What does it cost to align the spins of Pt³¹⁺?

Pt³¹⁺ (silver-like platinum) has 47 electrons and a fixed nucleus, with H = Σᵢ(−½∇ᵢ² − 78/rᵢ) + W (continuum, nonrelativistic, atomic units), where W sums 1/rᵢⱼ over 1081 pairs. Bound the lowest energy E(S) at total spin S = 1/2, 7/2, 15/2, 21/2, 29/2, 35/2, 37/2, 45/2 and 47/2, and compare it with the ground state's, E₀.

Bounds, including those on the percentage cost of full polarization, are rounded outwards (lower ones down, upper ones up). Gaps and percentages come from the printed numbers.

The Hartree–Fock determinant [Kr] 4d¹⁰ 4f ²F° gives E₀ ≤ −16848. A multiplet of spin S or more has a component with 47/2 + S electrons up and 47/2 − S down, which fill levels separately. Without W, shell n holds n² of each at −3042/n²:

S | up, by shell | down, by shell | Σ 1/(2n²) | E(S) ≥
1/2 | 1 + 4 + 9 + 10 | 1 + 4 + 9 + 9 | 115/32 | −21865
7/2 | 1 + 4 + 9 + 13 | 1 + 4 + 9 + 6 | 115/32 | −21865
15/2 | 1 + 4 + 9 + 16 + 1 | 1 + 4 + 9 + 2 | 1433/400 | −21796
21/2 | 1 + 4 + 9 + 16 + 4 | 1 + 4 + 8 | 793/225 | −21443
29/2 | 1 + 4 + 9 + 16 + 8 | 1 + 4 + 4 | 761/225 | −20578
35/2 | 1 + 4 + 9 + 16 + 11 | 1 + 4 + 1 | 737/225 | −19929
37/2 | 1 + 4 + 9 + 16 + 12 | 1 + 4 | 81/25 | −19713
45/2 | 1 + 4 + 9 + 16 + 16 | 1 | 141/50 | −17157
47/2 | 1 + 4 + 9 + 16 + 17 | 0 | 117/50 | −14237

This already excludes S = 47/2 for the ground state. Smearing the 47 electrons to Gaussians of width s lowers their repulsion, and their difference from a screening charge (charges q shaped like exp(−r²/a²)) has a positive Coulomb energy. Dropping that square gives Onsager's inequality W ≥ Σᵢu(rᵢ) − D, with u(r) = maxₛ[Σq erf(r/√(a² + s²))/r − 1/(√(2π)s)] and D = ΣΣqq′/√(π(a² + a′²)). That leaves independent electrons, whose lowest levels we add up. In −½∇² − 78/r + u with no condition on the spin, (q, a) = (1.7, 0.019), (5.4, 0.052), (15.9, 0.13), (23.9, 0.35) gives D ≤ 4513.34 and, per electron, the lower bounds 1s² −2683.47, 2s² −487.58, 2p⁶ −471.72, 3s² −148.37, 3p⁶ −140.74, 3d¹⁰ −126.19, 4s² −61.33, 4p⁶ −57.92, 4d¹⁰ −51.63, 4f −43.56, so E₀ ≥ −12605.54 − 4513.34 ≥ −17119.

Refitting the screening for each S, and taking a determinant of that spin, brackets each excitation energy:

S | determinant | E(S) ≤ | E(S) ≥ | E(S) − E₀
1/2 | [Kr] 4d¹⁰ 4f | −16848 | −17119 | 0 to 271
7/2 | [Kr] 4d⁷ 4f⁴ | −16824 | −17095 | 0 to 295
15/2 | [Ar] 3d¹⁰ 4s² 4p⁴ 4d⁵ 4f⁷ 5s | −16773 | −17039 | 0 to 346
21/2 | [Ar] 3d⁹ 4s 4p³ 4d⁵ 4f⁷ 5s 5p³ | −16629 | −16885 | 0 to 490
29/2 | [Ar] 3d⁵ 4s 4p³ 4d⁵ 4f⁷ 5s 5p³ 5d⁴ | −16226 | −16461 | 387 to 893
35/2 | [Ne] 3s² 3p³ 3d⁵ 4s 4p³ 4d⁵ 4f⁷ 5s 5p³ 5d⁵ 5f² | −15858 | −16075 | 773 to 1261
37/2 | [Ne] 3s 3p³ 3d⁵ 4s 4p³ 4d⁵ 4f⁷ 5s 5p³ 5d⁵ 5f³ | −15725 | −15935 | 913 to 1394
45/2 | 1s² 2s 2p³ 3s 3p³ 3d⁵ 4s 4p³ 4d⁵ 4f⁷ 5s 5p³ 5d⁵ 5f⁷ | −13786 | −13944 | 2904 to 3333
47/2 | 1s 2s 2p³ 3s 3p³ 3d⁵ 4s 4p³ 4d⁵ 4f⁷ 5s 5p³ 5d⁵ 5f⁷ 5g | −11051 | −11179 | 5669 to 6068

Here are the certificates for four of these rows. For S = 21/2, (q, a) = (2, 0.02), (6.8, 0.06), (18.8, 0.16), (19.2, 0.42) and D ≤ 4325.12 (the unrounded sum of self-energies near 79.8, 307, 881, 350 and cross terms near 243, 263, 103, 844, 347, 906). For S = 29/2, (q, a) = (2.3, 0.021), (7.9, 0.065), (18.3, 0.19), (18.3, 0.5) and D ≤ 3939.79 (the unrounded sum of self-energies near 100, 383, 703, 267 and cross terms near 300, 248, 94.9, 812, 324, 706). For S = 37/2, (q, a) = (2.2, 0.021), (8.8, 0.069), (15.9, 0.21), (19.9, 0.54) and D ≤ 3587.29 (the unrounded sum of self-energies near 91.9, 448, 480, 293 and cross terms near 303, 187, 91.4, 714, 363, 616). For S = 47/2, (q, a) = (1.8, 0.03), (5.6, 0.085), (15.5, 0.21), (24, 0.53) and D ≤ 2897.83 (the unrounded sum of self-energies near 43.1, 147, 456, 434 and cross terms near 126, 148, 91.8, 432, 283, 736). Lower bounds on the filled levels:

subshell | S = 21/2 | S = 29/2 | S = 37/2 | S = 47/2
1s | 1↑ 1↓ −2691.49 | 1↑ 1↓ −2705.91 | 1↑ 1↓ −2724.99 | 1↑ −2806.47
2s | 1↑ 1↓ −494.10 | 1↑ 1↓ −508.62 | 1↑ 1↓ −522.61 | 1↑ −563.08
2p | 3↑ 3↓ −478.65 | 3↑ 3↓ −493.44 | 3↑ 3↓ −508.23 | 3↑ −554.98
3s | 1↑ 1↓ −152.25 | 1↑ 1↓ −161.52 | 1↑ −170.47 | 1↑ −186.11
3p | 3↑ 3↓ −144.79 | 3↑ 3↓ −154.51 | 3↑ −163.91 | 3↑ −181.31
3d | 5↑ 4↓ −130.66 | 5↑ −141.69 | 5↑ −151.98 | 5↑ −171.84
4s | 1↑ −63.58 | 1↑ −67.74 | 1↑ −71.79 | 1↑ −77.39
4p | 3↑ −60.21 | 3↑ −64.47 | 3↑ −68.65 | 3↑ −74.73
4d | 5↑ −54.00 | 5↑ −58.54 | 5↑ −63.00 | 5↑ −69.56
4f | 7↑ −45.96 | 7↑ −50.88 | 7↑ −55.91 | 7↑ −62.20
5s | 1↑ −33.93 | 1↑ −35.53 | 1↑ −37.11 | 1↑ −39.04
5p | 3↑ −32.35 | 3↑ −33.96 | 3↑ −35.57 | 3↑ −37.64
5d | empty | 4↑ −31.17 | 5↑ −32.81 | 5↑ −34.96
5f | empty | empty | 3↑ −29.41 | 7↑ −31.26
5g | empty | empty | empty | 1↑ −26.93

So E(21/2) ≥ −12559.17 − 4325.12 ≥ −16885, E(29/2) ≥ −12520.35 − 3939.79 ≥ −16461, E(37/2) ≥ −12346.89 − 3587.29 ≥ −15935 and E(47/2) ≥ −8281.02 − 2897.83 ≥ −11179. As −16461 > −16848, every ground state of Pt³¹⁺ has S ≤ 27/2. S = 21/2 is not excluded: its determinant is 219 above the best one, but its gap is 256. Between neighbouring rows the bounds prove E(21/2) < E(29/2), E(29/2) < E(35/2), E(37/2) < E(45/2) and E(45/2) < E(47/2).

Each gap, split by evaluating the steps in the determinant, against its exchange energy X (uncertified):

S | gap | smearing loss | dropped square | the rest | X | gap/X
1/2 | 271 | 119 | 150 | 2 | 287 | 0.94
7/2 | 271 | 118 | 150 | 3 | 287 | 0.94
15/2 | 266 | 116 | 147 | 3 | 289 | 0.92
21/2 | 256 | 111 | 143 | 2 | 285 | 0.90
29/2 | 235 | 100 | 132 | 3 | 274 | 0.86
35/2 | 217 | 92 | 123 | 2 | 269 | 0.81
37/2 | 210 | 89 | 118 | 3 | 269 | 0.78
45/2 | 158 | 64 | 92 | 2 | 247 | 0.64
47/2 | 128 | 47 | 80 | 1 | 229 | 0.56

From S = 1/2 to 47/2 the antiparallel pairs, which no Fermi hole keeps apart, go from 552 to 0, and the smearing loss from 41% to 21% of X. Full polarization costs between 33.6% and 35.5% of the total binding energy.